Two-sided bounds on the two lowest singlet M = 1 levels of charges −1, −1, +3/2 with masses 1, 1, ∞ in a plane

Particles 1, 2 and 3 have charges −1, −1, +3/2 and masses 1, 1, ∞, and move in a continuous plane, with 1/r potentials. The first two are identical, with spin ½. With ħ = 1,
H = p₁²/2 + p₂²/2 − 1.5/r₁ − 1.5/r₂ + 1/r₁₂,
where r₁ and r₂ are measured from particle 3.
The singlet M = 1 sector has angular momentum 1 and symmetry in the positions of 1 and 2. Its continuum starts at E∞ = −4.5, the 1s energy of the pair (1, 3). Enclose its lowest levels E₁ ≤ E₂, relative to the binding energies Bₖ = E∞ − Eₖ.

Bounds and the final ranges are rounded outwards (lower ends down, upper ends up). Gaps, shortfalls and percentages in the text come from the printed numbers, unless stated otherwise.

Dropping the repulsion. Removing the positive term 1/r₁₂ lowers every level and leaves the hydrogenic energies −1.125/(n₁ − ½)² − 1.125/(n₂ − ½)², of which those with both particles above 1s lie in the continuum. So E₁ ≥ −5.00000 (1s2p), E₂ ≥ −4.68000 (1s3p), E₃ ≥ −4.59184 (1s4p) and E₄ ≥ −4.55556 (1s5p). These products are symmetrized. The radial functions begin 1s ∝ exp(−3r), 2p ∝ r exp(−r), 3p ∝ r(1 − 0.4r) exp(−0.6r), 4p ∝ r(1 − (4/7)r + (3/49)r²) exp(−(3/7)r) and 5p ∝ r(1 − (2/3)r + (1/9)r² − 0.00494r³) exp(−(1/3)r).

Bazley's projection. Part of the repulsion can be put back: summed over the lowest j of these states, Cauchy–Schwarz gives 1/r₁₂ ≥ Σ |m⟩(D⁻¹)ₘₙ⟨n| with Dₘₙ = ⟨m|r₁₂|n⟩. For 1s2p, 1s3p, 1s4p and 1s5p,
D ≈ [2.01, −0.740, −0.319, −0.194; −0.740, 6.01, −1.82, −0.761; −0.319, −1.82, 12.0, −3.34; −0.194, −0.761, −3.34, 20.0],
D⁻¹ ≈ [0.531, 0.0759, 0.0292, 0.0129; 0.0759, 0.188, 0.0343, 0.0136; 0.0292, 0.0343, 0.0941, 0.0173; 0.0129, 0.0136, 0.0173, 0.0535],
whose diagonal keeps 71%, 74%, 74% and 70% of their mean repulsions 0.743, 0.255, 0.128 and 0.0767. Adding such a matrix, unrounded, to the j energies and diagonalizing gives the bounds below, for some of the j tried. States left out keep their energies, and are named in brackets where they set a bound.
j | up to | E₁ ≥ | E₂ ≥ | E₃ ≥
1 | 1s2p | −4.68000 (1s3p) | −4.59184 (1s4p) | −4.55556 (1s5p)
2 | 1s3p | −4.59184 (1s4p) | −4.55749 | −4.55556 (1s5p)
3 | 1s4p | −4.55793 | −4.55556 (1s5p) | −4.53720 (1s6p)
4 | 1s5p | −4.55793 | −4.53720 (1s6p) | −4.52663 (1s7p)
6 | 1s7p | −4.55793 | −4.52052 | −4.52000 (1s8p)
7 | 1s8p | −4.55793 | −4.52052 | −4.51558 (1s9p)

Temple and Lehmann. Take the bound on E₃ as ρ = −4.51558. No level lies between E₂ and ρ, so (H − E₂)(H + 4.51558) ≥ 0. Any ψ with ⟨H⟩ < −4.51558 and variance σ² then gives E₂ ≥ ⟨H⟩ − σ²/(−4.51558 − ⟨H⟩). Temple's bound uses the second Rayleigh–Ritz function, and Lehmann's the function that maximizes the right-hand side, among
ψ = [w₂P(Ω) + w₁P(Ω − 2)] exp(−3r₁ − 0.34r₂) + [w₂P(Ω − 2) + w₁P(Ω − 3)] exp(−3r₁ − r₂) + w₂P(Ω − 2) exp(−3.5r₁ − 3.5r₂) + (1 ↔ 2),
where wⱼ = xⱼ + iyⱼ, and each P(n) is a polynomial of degree n in r₁, r₂, r₁₂ (absent for n < 0). In a plane 1/r isn't square-integrable, so ‖Hψ‖ is finite only if the poles cancel. P is therefore restricted so that each term has the logarithmic slopes −3 in r₁, −3 in r₂ and 1 in r₁₂ at every contact where it doesn't vanish. The first that qualifies is, to three digits,
w₂(1 + r₁₂) exp(−3r₁ − 0.34r₂) + (1 ↔ 2).
For φ = w₂ exp(−3r₁ − 0.34r₂), with θᵢ the angle at particle i,
Hφ/φ ≈ −4.5578 − 0.99/r₂ + 1/r₁₂,
[H, r₁₂]φ/φ ≈ −2/r₁₂ + 3 cos θ₁ + 0.34 cos θ₂ + w₁/(w₂r₁₂),
so a factor 1 + r₁₂ cancels φ's pole at r₁₂ = 0. The table gives the Ritz upper bound, that function's variance, the two lower bounds, and the gap from Lehmann to Ritz.
Ω | terms | Ritz | σ² | Temple | Lehmann | gap/B₂ | seconds
2 | 5 | −4.513 | 0.0303 | – | – | – | 0.1
3 | 14 | −4.5183 | 0.00321 | −5.7 | −4.549 | 1.6 | 0.2
4 | 39 | −4.5194 | 2.56e-4 | −4.587 | −4.536 | 0.85 | 0.5
5 | 86 | −4.5195018 | 2.47e-5 | −4.5258 | −4.5211 | 0.082 | 1
6 | 159 | −4.5195110 | 2.31e-6 | −4.52010 | −4.51962 | 0.0056 | 2
7 | 263 | −4.5195116 | 1.73e-7 | −4.519556 | −4.519525 | 6.9e-4 | 4
Up to Ω = 2 the Ritz value exceeds −4.51558, so no lower bound is given. Interval arithmetic certifies −4.519525 ≤ E₂ ≤ −4.5195116, and the upper bound gives the scale B₂ ≈ 0.01951.

What mattered for E₂. With the space at Ω = 5 restricted in one way at a time, the unrounded bounds lie this far from the unrounded Ritz value at Ω = 7, in units of B₂:
restriction | terms | Ritz above | Lehmann below
full space | 86 | 5.0e-4 | 0.078
without exp(−3r₁ − r₂) | 69 | 0.0076 | 0.91
without exp(−3.5r₁ − 3.5r₂) | 74 | 6.7e-4 | 0.45
only the factor w₂ | 70 | 5.1e-4 | 0.081
Lifting the cusp conditions, at the price of an infinite variance, takes the Ritz excess from 0.062 to 0.019 at Ω = 3 (33 terms), from 0.0055 to 0.0018 at Ω = 4 (69 terms) and from 5.0e-4 to 1.4e-4 at Ω = 5 (126 terms).

Level 1. The lower bound on E₂, rounded down, now serves as ρ = −4.5196, with
ψ = [w₂P(Ω) + w₁P(Ω − 2)] exp(−3r₁ − 0.26r₂) + w₂P(Ω − 2) exp(−3.5r₁ − 3.5r₂) + (1 ↔ 2). Its first term has Hφ/φ ≈ −4.5338 − 1.11/r₂ + 1/r₁₂.
Ω | terms | Ritz | σ² | Temple | Lehmann | gap/B₁ | seconds
1 | 1 | −4.535 | 0.0481 | −7.7 | −7.7 | 59 | 0.1
2 | 5 | −4.5434 | 0.0156 | −5.20 | −4.559 | 0.29 | 0.2
3 | 13 | −4.5471 | 0.0153 | −5.11 | −4.5540 | 0.13 | 0.4
4 | 34 | −4.5500 | 0.0198 | −5.21 | −4.5538 | 0.071 | 0.7
5 | 69 | −4.5519 | 0.0145 | −5.01 | −4.5538 | 0.036 | 0.9
6 | 121 | −4.55292 | 0.00623 | −4.74 | −4.55372 | 0.015 | 2
7 | 193 | −4.55324 | 0.00183 | −4.608 | −4.55371 | 0.0088 | 4
8 | 288 | −4.55333 | 4.41e-4 | −4.567 | −4.55366 | 0.0062 | 7
At Ω = 3, by the unrounded values, Lehmann gives up about 0.021 in ⟨H⟩ to cut σ² from 0.0153 to 1.87e-4. So −4.55366 ≤ E₁ ≤ −4.55333, and the upper bound gives the scale B₁ ≈ 0.05333.

Lehmann's bound on E₁ at Ω = 6, with other proved values of ρ, each rounded down, and its shortfall from the upper bound −4.55333:
level that ρ bounds, and how | ρ | E₁ ≥ | shortfall/B₁
E₂, Bazley, j = 4 | −4.5372 | −4.594 | 0.76
E₂, Bazley, j = 7 | −4.5206 | −4.5574 | 0.076
E₂, as above | −4.5196 | −4.55372 | 0.0073
Taking E∞ for ρ, as if no level lay between, would return −4.512, which exceeds the upper bound and is false.

Where the slack in E₁ is. By quadrature, each range of the larger distance holds these shares of the Ritz function's probability and variance:
max(r₁, r₂) | probability at Ω = 6 | σ² at Ω = 3 | σ² at Ω = 6
below 0.08 | < 0.1% | < 0.1% | 4.4%
0.08 to 0.7 | 0.1% | 1.9% | 29.0%
0.7 to 6 | 52.5% | 76.9% | 50.5%
6 to 20 | 47.3% | 15.4% | 12.0%
above 20 | 0.1% | 5.8% | 4.1%

What follows. Far out, the outer particle feels −0.5/r, so B = 0.125/ν² defines an effective quantum number ν. The last 3 columns show how far each lower bound falls short of the best upper one, divided by that level's scale.
k | Bₖ | ν | no repulsion | Bazley | Lehmann
1 | 0.05333 to 0.05366 | 1.526 to 1.531 | 8.4 | 0.086 | 0.0062
2 | 0.0195116 to 0.0195250 | 2.530 to 2.532 | 8.2 | 0.052 | 6.9e-4